Critical couplings of the tail 1/r³ with interior r², from Birman–Schwinger traces

In the continuum in three dimensions, H = −∇² − g v(r) (ħ = 1, mass ½), with v(r) = r² for r < 1 and v(r) = 1/r³ beyond. Bound states with ℓ = 0 appear at couplings g₁ < g₂ < …. Bound the first two from the sums Tₙ = Σⱼ gⱼ⁻ⁿ, then repeat for ℓ = 1 and for ℓ = 2.

Bounds are rounded outwards (lower ones down, upper ones up). Percentages come from the printed numbers.

At zero energy and r < 1 the radial function is f, with f″ + 2f′/r = −g v f and f(0) = 1, and for r > 1 the decaying radial function is h/r, with h″ = −g v h and h(∞) = 1. They match when the Jost function D(g) = f h + (f′h − f h′), at r = 1, vanishes. In f = Σ(−g)ⁿfₙ and h = Σ(−g)ⁿhₙ, each order multiplies by v and then turns r^p into r^(p+2)/((p + 2)(p + 3)) inside, and r^(−p) into r^(2−p)/((p − 2)(p − 1)) outside. With D = Σ(−g)ⁿdₙ:

f₁ = r⁴/20 and h₁ = 1/(2r), so at r = 1, f₁ = 1/20, f₁′ = 1/5, h₁′ = −1/2
d₁ = 1/4 + 1 = 5/4 = 1.25
f₂ = r⁸/1440 and h₂ = 1/(12r²), so at r = 1, f₂ = 1/1440, f₂′ = 1/180, h₂′ = −1/6
d₂ = 1/160 + 3/20 + 1/4 = 13/32 = 0.40625
f₃ = r¹²/224640 and h₃ = 1/(144r³), so at r = 1, f₃ = 1/224640, f₃′ = 1/18720, h₃′ = −1/48
d₃ = 1/17280 + 1/288 + 7/240 + 1/36 = 209/3456 ≈ 0.06047454
d₄ = 3725/718848, d₅ = 27193/94003200, d₆ ≈ 0.00001137166

Decimals are shown rounded, and later steps use unrounded values. D is the determinant Π(1 − g/gⱼ) of a positive kernel, so T₁ = d₁, T₂ = d₁T₁ − 2d₂, and so on by Newton's identities:

T₂ = 25/16 − 13/16 = 3/4 = 0.75
T₃ = 15/16 − 65/128 + 209/1152 = 11/18 ≈ 0.6111111
T₄ = 55/72 − 39/128 + 1045/13824 − 3725/179712 = 2887/5616 ≈ 0.5140670
T₅ ≈ 0.4346447, T₆ ≈ 0.3678298

Positivity means Tₙ^(−1/n) < g₁ < Tₙ₋₁/Tₙ. By Bonferroni's inequalities, the first zero of D cut off at order n is a lower bound for odd n and an upper one for even n. A validated node count gives 1.18139674 < g₁ < 1.18139675, and brackets give each printed bound's relative error, from the middle of that interval.

n | Tₙ^(−1/n) | Tₙ₋₁/Tₙ | zero at order n
1 | 0.80 (32%) | none | 0.80 (32%)
2 | 1.154 (2.3%) | 1.67 (41%) | none
3 | 1.1784 (0.25%) | 1.228 (3.9%) | 1.164 (1.5%)
4 | 1.18098 (0.035%) | 1.1888 (0.63%) | 1.1827 (0.11%)
5 | 1.181335 (0.0052%) | 1.1828 (0.12%) | 1.181338 (0.0050%)
6 | 1.1813869 (0.00083%) | 1.18165 (0.021%) | 1.1813988 (0.00017%)

Four traces also define a 2×2 Ritz problem, (T₁ − gT₂)(T₃ − gT₄) = (T₂ − gT₃)², or g² − (12417/815)g + 13572/815 = 0. Its roots G₁ ≈ 1.18522 and G₂ ≈ 14.0504 give g₁ ≤ 1.1853, 1.9 times closer than T₃/T₄, and g₂ ≤ 14.06. Taking G₂⁻⁴ ≈ 0.0000257 out of T₄ raises that trace's bound from 1.180986 to g₁ ≥ 1.181001, which removes 3.7% of its error. Taking G₁⁻² ≈ 0.71187 out of T₂ gives g₂ ≥ 5.12, which is 17% below the node count's g₂ ≈ 6.1695.

For ℓ = 1, the divisors are (p + 2)(p + 5) and (p − 2)(p + 1), and D = f h + (f′h − f h′)/3:
f₁ = r⁴/28 and h₁ = 1/(4r), so at r = 1, f₁ = 1/28, f₁′ = 1/7, h₁′ = −1/4
d₁ = 1/12 + 1/3 = 5/12 ≈ 0.4166667
f₂ = r⁸/2464 and h₂ = 1/(40r²), so at r = 1, f₂ = 1/2464, f₂′ = 1/308, h₂′ = −1/20
d₂ = 1/672 + 1/42 + 1/24 = 15/224 ≈ 0.06696429
f₃ = r¹²/443520 and h₃ = 1/(720r³), so at r = 1, f₃ = 1/443520, f₃′ = 1/36960, h₃′ = −1/240
d₃ = 1/88704 + 1/2464 + 3/1120 + 1/360 = 521/88704 ≈ 0.005873467
d₄ = 127/387072
T₂ = 25/144 − 15/112 = 5/126 ≈ 0.03968254
T₃ = 25/1512 − 25/896 + 521/29568 = 13/2079 ≈ 0.006253006
T₄ = 65/24948 − 25/9408 + 2605/1064448 − 127/96768 = 1513/1397088 ≈ 0.001082967
Then g² − (262185/5002)g + 665280/2501 = 0, so 5.512 ≤ g₁ ≤ 5.70 and, from T₂, 10.6 ≤ g₂ ≤ 46.8.

For ℓ = 2, the divisors are (p + 2)(p + 7) and (p − 2)(p + 3), and D = f h + (f′h − f h′)/5:
f₁ = r⁴/36 and h₁ = 1/(6r), so at r = 1, f₁ = 1/36, f₁′ = 1/9, h₁′ = −1/6
d₁ = 1/20 + 1/5 = 1/4 = 0.25
f₂ = r⁸/3744 and h₂ = 1/(84r²), so at r = 1, f₂ = 1/3744, f₂′ = 1/468, h₂′ = −1/42
d₂ = 1/1440 + 1/108 + 1/60 = 23/864 ≈ 0.02662037
f₃ = r¹²/763776 and h₃ = 1/(2016r³), so at r = 1, f₃ = 1/763776, f₃′ = 1/63648, h₃′ = −1/672
d₃ = 1/224640 + 7/56160 + 11/15120 + 1/1260 = 173/104832 ≈ 0.001650259
d₄ = 1945/28514304
T₂ = 1/16 − 23/432 = 1/108 ≈ 0.009259259
T₃ = 1/432 − 23/3456 + 173/34944 = 1/1638 ≈ 0.0006105006
T₄ = 1/6552 − 23/93312 + 173/419328 − 1945/7128576 = 1655/36088416 ≈ 0.00004585959
Then g² − (2061423/18413)g + 23724792/18413 = 0, so 12.15 ≤ g₁ ≤ 13.03 and, from T₃, 18.5 ≤ g₂ ≤ 99.0.

In these two cases node counts give g₁ ≈ 5.5425 and 12.330, and g₂ ≈ 14.737 and 25.940, so g₂/g₁ goes from 5.22 to 2.66 and 2.10. Bargmann's 1/T₁ now falls short of g₁ by 57% and 68%, and T₂^(−1/2) by 9.4% and 16%. These intervals don't order the second ℓ = 0 level and the first ℓ = 2 level, which the node count puts at g ≈ 6.1695 and 12.330.